The magnetization curve of a spin-½ Heisenberg strip with four sites, one triangle and one square per cell

Each cell n ∈ ℤ has spins aₙ, bₙ, cₙ and dₙ of length ½ (ħ = 1), and

H = H₀ − h Sᶻ_total, with H₀ = Σₙ [−0.5 (aₙ·bₙ + dₙ·dₙ₊₁) + aₙ·cₙ + bₙ·cₙ + cₙ·dₙ + cₙ·cₙ₊₁].

Bound M, the ground state's Sᶻ per cell, for h ≥ 0.

Bounds on energies, M and h are rounded outwards (lower ones down, upper ones up). Widths come from the printed bounds.

Let e(h) be the ground-state energy per cell. At h = 0.9, the translates of

K = −0.5 a₂·b₂ + a₂·c₂ + b₂·c₂ + 0.5 c₁·d₁ + 0.5 c₂·d₂ + c₁·c₂ − 0.5 d₁·d₂ − 0.9 aᶻ₂ − 0.9 bᶻ₂ + 0.25 cᶻ₁ − 1.15 cᶻ₂ − 0.75 dᶻ₁ − 0.15 dᶻ₂

add up to H. The lowest sectors of K begin at −1.570 for total Sᶻ = −1 (15 states), −2.221 for 0 (20), −2.53701 for 1 (15) and −2.517 for 2 (6). So e(0.9) ≥ −2.538.

Below, L ≤ e comes in the same way from clusters of up to ten spins, with the best added operator that cancels between translates. These are separate certificates, which are not printed, and L(0.9) = −2.384 improves on the bound from K. A matrix-product state with ⟨H₀⟩ ≤ ε and magnetization m (both rounded safely) gives e ≤ U = ε − hm, rounded up. Reversing all spins shows that M ≥ 0 for h > 0. A ground state at h is a trial state at h′, so (h′ − h)M ≤ U(h) − L(h′), and the best h′ on each side gives the last column. A cluster certificate proves M = 2 for h > 3.715.

h | ε | m | U | L | proved M
0 | −1.4978 | 0.5915 | −1.4978 | −1.524 | within ±0.96
0.3 | −1.4721 | 1 | −1.7721 | −1.785 | 0.82 to 1.02
0.6 | −1.4721 | 1 | −2.0721 | −2.084 | 0.957 to 1.040
0.9 | −1.4721 | 1 | −2.3721 | −2.384 | 0.97 to 1.31
1.2 | −1.1988 | 1.2666 | −2.7187 | −2.764 | 1.11 to 1.47
1.5 | −1.0454 | 1.3814 | −3.1175 | −3.169 | 1.22 to 1.55
1.8 | −0.9262 | 1.454 | −3.5434 | −3.596 | 1.29 to 1.61
2.1 | −0.8217 | 1.5077 | −3.9878 | −4.043 | 1.36 to 1.67
2.4 | −0.7111 | 1.5569 | −4.4476 | −4.508 | 1.42 to 1.71
2.7 | −0.5794 | 1.6085 | −4.9223 | −4.993 | 1.47 to 1.75
3 | −0.413 | 1.6668 | −5.4134 | −5.492 | 1.52 to 1.80
3.3 | −0.1834 | 1.7396 | −5.924 | −5.991 | 1.57 to 1.88
3.6 | 0.2149 | 1.8544 | −6.4609 | −6.489 | 1.63 to 1.97
3.9 | 0.75 | 2 | −7.05 | −7.05 | 2

The trial energy −1.4721 − h exceeds L(0.3) by at most 0.0129 and L(0.9) by at most 0.0119, so 1 − 0.0129/(h − 0.3) ≤ M ≤ 1 + 0.0119/(0.9 − h) in between. For 0.45 ≤ h ≤ 0.75, this keeps M within 0.91 to 1.08, where 1 is 1/2 of saturation. The trial state at h = 0.3 has, averaged over n, ⟨aᶻₙ⟩ = 0.359, ⟨bᶻₙ⟩ = 0.359, ⟨cᶻₙ⟩ = −0.162, ⟨dᶻₙ⟩ = 0.444, ⟨aₙ·bₙ⟩ = 0.250, ⟨aₙ·cₙ⟩ = −0.429, ⟨bₙ·cₙ⟩ = −0.429, ⟨cₙ·dₙ⟩ = −0.296, ⟨cₙ·cₙ₊₁⟩ = −0.099 and ⟨dₙ·dₙ₊₁⟩ = 0.188.

At h = 0.6, the rows 0.3 and 0.9 give (−1.785 + 2.0721)/0.3 ≤ M ≤ (−2.0721 + 2.384)/0.3. That interval depends on the cluster (a run of sites in the order a₁, b₁, c₁, d₁, a₂, …) as follows. The row c₁…d₂ beats the −2.538 of K on the same cluster, because K has only simple weights and no other added operator.

best of up to three clusters of each length, by the sum of both L | L(0.3) | L(0.9) | M(0.6) | width, as a part of saturation | time
c₁…d₂ | −1.855 | −2.514 | 0.72 to 1.48 | 38% | 0.1 s
c₁…a₃ | −1.846 | −2.488 | 0.75 to 1.39 | 32% | 0.2 s
a₁…d₂ | −1.843 | −2.458 | 0.76 to 1.29 | 27% | 0.3 s
c₁…c₃ | −1.789 | −2.402 | 0.94 to 1.10 | 8.0% | 2 s
first table (up to 10 spins) | −1.785 | −2.384 | 0.957 to 1.040 | 4.2% | 8 s

The rounded table can't prove an exactly flat plateau, but it limits how wide one can be. A state of magnetization M has ⟨H₀⟩ ≥ L + hM for every row of the first table. To be a ground state it must lie at or below every trial energy, which is possible only between the fields listed here for chosen values of M.

M | ⟨H₀⟩ ≥ | lowest h | highest h
0 | −1.524 | 0 | (−1.4978 + 1.524)/0.5915 ≤ 0.05
1 | −1.484 | (−1.484 + 1.4978)/(1 − 0.5915) ≥ 0.03 | (−1.1988 + 1.484)/(1.2666 − 1) ≤ 1.07